An image state outside a dielectric

The image charge is 0.25, and its plane lies β = 0.5 behind the wall, so v = 0.0625/(z + 0.5). In atomic units H = −½ d²/dz² + V on the continuum z > 0, with a hard wall at 0 and V = −v. Enclose E, the lowest level.

Bounds are rounded outwards (lower ones down, upper ones up), and coefficients so as to lower each tangent and raise the parabola. Gaps and percentages come from the printed numbers.

Near 0, v ≈ 0.125 − 0.25z, and far out v ≈ 0.0625/z − 0.03125/z². Since V ≥ −0.0625/z, the Coulomb level with no nodes, n = 1, gives E ≥ −0.0625²/(2·1²) = −1/512. V is convex in 1/z, so it lies above its tangent at z = 17, −0.000103 − 0.05898/z. Hence E ≥ −0.000103 − 0.05898²/(2·1²) ≥ −0.001843. V is concave in z², so it lies below the parabola −0.002488 + 0.0000006007z² that touches at z = 37. Its frequency is ω = √0.0000012014, so E ≤ −0.002488 + 1.5ω ≤ −0.000843.

The positive function ψ = z (z + 7.5)^(0.05175) exp(−0.0599z) has
  Hψ/ψ = V − 0.001794005 + 0.053/z + 0.009999825/(z + 7.5) + 0.02453596875/(z + 7.5)².
Interval arithmetic shows that this exceeds −0.00181 everywhere, so by Barta's theorem E does too.
Some values, each from the unrounded v:
z | z·v | V | tangent | parabola | Hψ/ψ
0.8 | 0.0385 | −0.0481 | −0.0738 | −0.00249 | 0.0179
3 | 0.0536 | −0.0179 | −0.0198 | −0.00248 | −8.10e-4
7 | 0.0583 | −0.00833 | −0.00853 | −0.00246 | −0.00175
10 | 0.0595 | −0.00595 | −0.00600 | −0.00243 | −0.00179
20 | 0.0610 | −0.00305 | −0.00305 | −0.00225 | −0.00180
30 | 0.0615 | −0.00205 | −0.00207 | −0.00195 | −0.00179
40 | 0.0617 | −0.00154 | −0.00158 | −0.00153 | −0.00179
70 | 0.0621 | −8.87e-4 | −9.46e-4 | 4.55e-4 | −0.00179
100 | 0.0622 | −6.22e-4 | −6.93e-4 | 0.00352 | −0.00179

Temple's E ≥ ⟨H⟩ − variance/(ρ − ⟨H⟩) needs a floor ρ under all but one level. The tangent at z = 63, with n = 2, gives −0.0000078 − 0.06152²/(2·2²) ≥ −0.0004809. That is used as ρ. The trial φ = z (1 + 0.081z)exp(−0.081z) has Hφ = z (0.0098415 − 0.0002657205z)exp(−0.081z) + Vφ, so ⟨H⟩ ≈ 0.001406 − 0.003123 = −0.001717, the first term being kinetic, with variance 1.20e-6. Subtracting 1.20e-6/0.00124 gives E ≥ −0.00269.

Lehmann's and Ritz's bounds from z (1 + αz)exp(−αz), with a geometric sequence of α chosen afresh in each row. The moments (uncertified) are Ritz's, and the variance is that of the mixture with the highest Temple bound. Gaps are relative to the binding at the best upper bound.
functions | first α | ratio | ⟨z⟩ | ⟨v⟩ | variance | lower | upper | gap/binding | seconds, given the α
1 | 0.081 | – | 26.5 | 0.00312 | 1.2e-6 | −0.00269 | −0.00171 | 0.56 | 0.009
2 | 0.076 | 3 | 26.3 | 0.00334 | 2.0e-7 | −0.00193 | −0.00176 | 0.096 | 0.009
3 | 0.076 | 3 | 26.3 | 0.00333 | 3.9e-8 | −0.001791 | −0.001762 | 0.016 | 0.01
5 | 0.08 | 2 | 25.1 | 0.00344 | 9.1e-9 | −0.0017678 | −0.0017620 | 0.0033 | 0.02
8 | 0.02 | 2 | 26.0 | 0.00338 | 1.8e-9 | −0.00176574 | −0.00176556 | 1.0e-4 | 0.03
12 | 0.03 | 1.5 | 26.1 | 0.00338 | 4.7e-12 | −0.0017656834 | −0.0017656797 | 2.1e-6 | 0.2
17 | 0.009 | 1.5 | 26.1 | 0.00338 | 4.0e-14 | −0.001765679762 | −0.001765679739 | 1.3e-8 | 0.06

So −0.001765679762 ≤ E ≤ −0.001765679739. Half of the variance comes from z < 2.5 with one function, and from z < 130 with 17. Relative to the binding energy, the earlier lower bounds fall short of the best upper one by 11% (Coulomb), 4.4% (tangent) and 2.5% (Barta). The state is bound by about 48.0 meV, 1.4 nm above the wall on average.

Varying β:
β | tangent | parabola | lower | upper
0.175 | −0.001913 | −0.000858 | −0.0018774 | −0.0018772
0.35 | −0.001874 | −0.000851 | −0.0018137 | −0.0018136
0.5 | −0.001843 | −0.000843 | −0.0017657 | −0.0017656
0.7 | −0.001803 | −0.000835 | −0.0017087 | −0.0017086
1.4 | −0.001681 | −0.000806 | −0.0015508 | −0.0015506